From D towards DQG, one inequality at a time: formyl cyanide (NCCHO) with C1–O at 1.7 Å, (8e, 8o)

The model geometry is planar Cs, with these bond lengths in Å: C1–O 1.19; C1–C2 1.45; C2–N 1.14; C1–H 1.12. Angles: C1–C2–N 180°, O–C1–C2 127°, H–C1–C2 110°. From there C1–O is set to 1.7 Å, the pieces moving rigidly. H is the Coulomb Hamiltonian of 8 electrons in the 8 natural orbitals of a ¹A′ CASSCF/cc-pVDZ solution, with 10 inner orbitals (10 a′) kept full. This finite model is defined by its integrals in double precision, and its lower bounds say nothing about the continuum.

Orbitals (Cs labels; main atomic weights):
1 (a′): in-plane π(C2–N); N 2p 49%, C2 2p 46%
2 (a″): π(C2–N); C2 2p 48%, N 2p 46%
3 (a′): σ(C1–O); O 2p 56%, C1 2p 28%
4 (a″): π(C1–O); O 2p 60%, C1 2p 36%
5 (a″): π*(C1–O); C1 2p 51%, O 2p 40%
6 (a′): σ*(C1–O); O 2p 39%, C1 2p 29%, C1 2s 17%
7 (a′): in-plane π*(C2–N); C2 2p 49%, N 2p 40%
8 (a″): π*(C2–N); C2 2p 50%, N 2p 41%

The determinant Φ with occupations |22220000⟩ lies at −205.3860 hartree. E is H's lowest singlet eigenvalue, in millihartree (mEh) from there, and −E will be called the correlation energy. Starting from the D lower bound, how much does each short violated inequality of type Q or G buy?

Energy bounds are rounded outwards (lower ones down, upper ones up). The gaps and percentages that follow come from the printed numbers.

⟨H⟩ is linear in the one- and two-electron density matrices (the moments), so its minimum under conditions that every state obeys is a lower bound, here certified in interval arithmetic. The minimizing moments are called the optimum. With annihilators a, occupations n = a†a and their total N, ⟨B†B⟩ ≥ 0 for any linear combination B of monomials aa (D), a†a† (Q) or a†a (G). The moments are spin-invariant, and obey the sum rules ⟨X(N − 8)⟩ = ⟨XS_z⟩ = 0 for X = 1 or a†a.

Full CI (900 ¹A′ functions) gives a state Ψ with the leading weights |22220000⟩ 0.762, |22202000⟩ 0.107, |22111100⟩ 0.031, |22020200⟩ 0.018, |11220011⟩ 0.012, |20220002⟩ 0.0091 and occupations 1.939, 1.938, 1.894, 1.705, 0.299, 0.109, 0.058, 0.057. Ψ proves E ≤ −248.4 and is numerically exact, so a lower bound's gap to that is its own slack. D gives E ≥ −5068.4, a gap of 1940% of the correlation energy, and DQG gives E ≥ −268.8 (8.2%, in 0.2 s). Each step below finds a few monomials that expose a violation in the last optimum, imposes the condition on all their combinations (a small block of its matrix), and minimizes again. Progress is given as a share of the way from D to DQG. Moments are uncertified, and those of the D optimum include the occupations 0.098, 3.403, 3.267, 0.141, 0.164, 0.616, 0.018, 0.292.

Step 1. The optimum violates G on orbitals 2 [π(C2–N)] and 3 [σ(C1–O)]. For B = a†₂↑a₃↓, B†B = (1−n₂↑)n₃↓ = n₃↓ − n₂↑n₃↓ has the mean 0.029 in Ψ, but −3.879 in that optimum. Then E ≥ −5059.7, up by 8.7, and 0.2% of the way.

Step 2. The optimum violates G on orbitals 1 [in-plane π(C2–N)] and 3 [σ(C1–O)]. For B = a†₃↑a₁↓, B†B = n₁↓(1−n₃↑) = n₁↓ − n₁↓n₃↑ has the mean 0.050 in Ψ, but −2.560 in that optimum. Then E ≥ −4761.3, up by 298.4, and 6.4% of the way.

Step 3. The optimum violates Q on orbital 1 [in-plane π(C2–N)]. For B = a†₁↑a†₁↓, B†B = (1−n₁↑)(1−n₁↓) = 1 − n₁↑ − n₁↓ + n₁↑n₁↓ has the mean 0.018 in Ψ, but −1.730 in that optimum. Then E ≥ −4622.5, up by 138.8, and 9.3% of the way.

Step 4. The optimum violates G on orbitals 2 [π(C2–N)] and 4 [π(C1–O)]. For B = a†₂↑a₄↓, B†B = (1−n₂↑)n₄↓ = n₄↓ − n₂↑n₄↓ has the mean 0.025 in Ψ, but −1.357 in that optimum. Then E ≥ −4578.5, up by 44.0, and 10% of the way.

Step 5. The optimum violates G on orbitals 2 [π(C2–N)], 3 [σ(C1–O)] and 8 [π*(C2–N)]. Take B₁ = a†₂↑a₃↓ and B₂ = a†₈↑a₃↓.
rounded mean of | Ψ | after step 4
B₁†B₁ = (1−n₂↑)n₃↓ = n₃↓ − n₂↑n₃↓ | 0.029 | 0.000
B₂†B₂ = n₃↓(1−n₈↑) = n₃↓ − n₃↓n₈↑ | 0.921 | −0.086
B₁†B₂ = −n₃↓a†₈↑a₂↑ | 0.000 | −1.130
The last column's −0.086 for B₂ is already impossible, and the cross term makes it worse. For B = B₁ + B₂, ⟨B†B⟩ = 0.000 − 0.086 − 2×1.130 = −2.346, against 0.950 in Ψ. Then E ≥ −4472.2, up by 106.3, and 12% of the way.

Step 6. The optimum violates G on orbitals 3 [σ(C1–O)] and 7 [in-plane π*(C2–N)]. For B = a†₃↑a₇↓, B†B = (1−n₃↑)n₇↓ = n₇↓ − n₃↑n₇↓ has the mean 0.004 in Ψ, but −0.696 in that optimum. Then E ≥ −4423.8, up by 48.4, and 13% of the way.

Step 7. The optimum violates G on orbitals 2 [π(C2–N)], 4 [π(C1–O)] and 5 [π*(C1–O)]. Take B₁ = a†₄↑a₂↓ and B₂ = a†₅↑a₂↓.
rounded mean of | Ψ | after step 6
B₁†B₁ = n₂↓(1−n₄↑) = n₂↓ − n₂↓n₄↑ | 0.141 | −0.228
B₂†B₂ = n₂↓(1−n₅↑) = n₂↓ − n₂↓n₅↑ | 0.826 | −0.276
B₁†B₂ = −n₂↓a†₅↑a₄↑ | 0.001 | 0.921
The last column's −0.276 for B₂ is already impossible, and the cross term makes it worse. For B = B₁ − B₂, ⟨B†B⟩ = −0.228 − 0.276 − 2×0.921 = −2.346, against 0.965 in Ψ. Then E ≥ −4327.2, up by 96.6, and 15% of the way.

Step 8. The optimum violates G on orbitals 2 [π(C2–N)], 3 [σ(C1–O)] and 6 [σ*(C1–O)]. Take B₁ = a†₆↑a₂↑ and B₂ = a†₃↑a₂↑.
rounded mean of | Ψ | after step 7
B₁†B₁ = n₂↑(1−n₆↑) = n₂↑ − n₂↑n₆↑ | 0.917 | −0.217
B₂†B₂ = n₂↑(1−n₃↑) = n₂↑ − n₂↑n₃↑ | 0.051 | −0.264
B₁†B₂ = −n₂↑a†₃↑a₆↑ | 0.000 | −0.803
The last column's −0.264 for B₂ is already impossible, and the cross term makes it worse. For B = B₁ + B₂, ⟨B†B⟩ = −0.217 − 0.264 − 2×0.803 = −2.087, against 0.968 in Ψ. Then E ≥ −4299.2, up by 28.0, and 16% of the way.

Step 9. The optimum violates G on orbitals 1 [in-plane π(C2–N)], 2 [π(C2–N)], 3 [σ(C1–O)] and 4 [π(C1–O)]. Take B₁ = a†₃↑a₁↑ and B₂ = a†₄↓a₂↓.
rounded mean of | Ψ | after step 8
B₁†B₁ = n₁↑(1−n₃↑) = n₁↑ − n₁↑n₃↑ | 0.051 | −0.062
B₂†B₂ = n₂↓(1−n₄↓) = n₂↓ − n₂↓n₄↓ | 0.143 | −0.085
B₁†B₂ = a†₁↑a₃↑a†₄↓a₂↓ = −a†₁↑a†₄↓a₃↑a₂↓ | −0.001 | −0.770
The last column's −0.085 for B₂ is already impossible, and the cross term makes it worse. For B = B₁ + B₂, ⟨B†B⟩ = −0.062 − 0.085 − 2×0.770 = −1.687, against 0.192 in Ψ. Then E ≥ −4291.6, up by 7.6, and 16% of the way.

Step 10. The optimum violates G on orbitals 1 [in-plane π(C2–N)], 4 [π(C1–O)] and 5 [π*(C1–O)]. Take B₁ = a†₅↑a₁↓ and B₂ = a†₄↑a₁↓.
rounded mean of | Ψ | after step 9
B₁†B₁ = n₁↓(1−n₅↑) = n₁↓ − n₁↓n₅↑ | 0.826 | 0.189
B₂†B₂ = n₁↓(1−n₄↑) = n₁↓ − n₁↓n₄↑ | 0.142 | −0.163
B₁†B₂ = −n₁↓a†₄↑a₅↑ | 0.000 | 0.678
The last column's −0.163 for B₂ is already impossible, and the cross term makes it worse. For B = B₁ − B₂, ⟨B†B⟩ = 0.189 − 0.163 − 2×0.678 = −1.330, against 0.968 in Ψ. Then E ≥ −4221.2, up by 70.4, and 18% of the way.

Some later steps, taken in the same way:
step | type | the block's lowest eigenvalue | E ≥ | of the way | gap over −E
15 | G | −0.49 | −3721.0 | 28% | 1398%
20 | Q | −0.35 | −3639.1 | 30% | 1365%
30 | G | −0.27 | −3447.7 | 34% | 1288%
40 | Q | −0.24 | −3336.8 | 36% | 1243%

At step 10, withdrawing the block of step 1, 2, 3, 4, 5, 6, 7, 8, 9 or 10 would cost under 0.1, 131.5, 297.0, under 0.1, 154.8, 89.9, 57.7, 21.0, 7.6 or 70.4 mEh. After step 40, the whole matrices still have an eigenvalue of −0.95 in Q and −4.0 in G.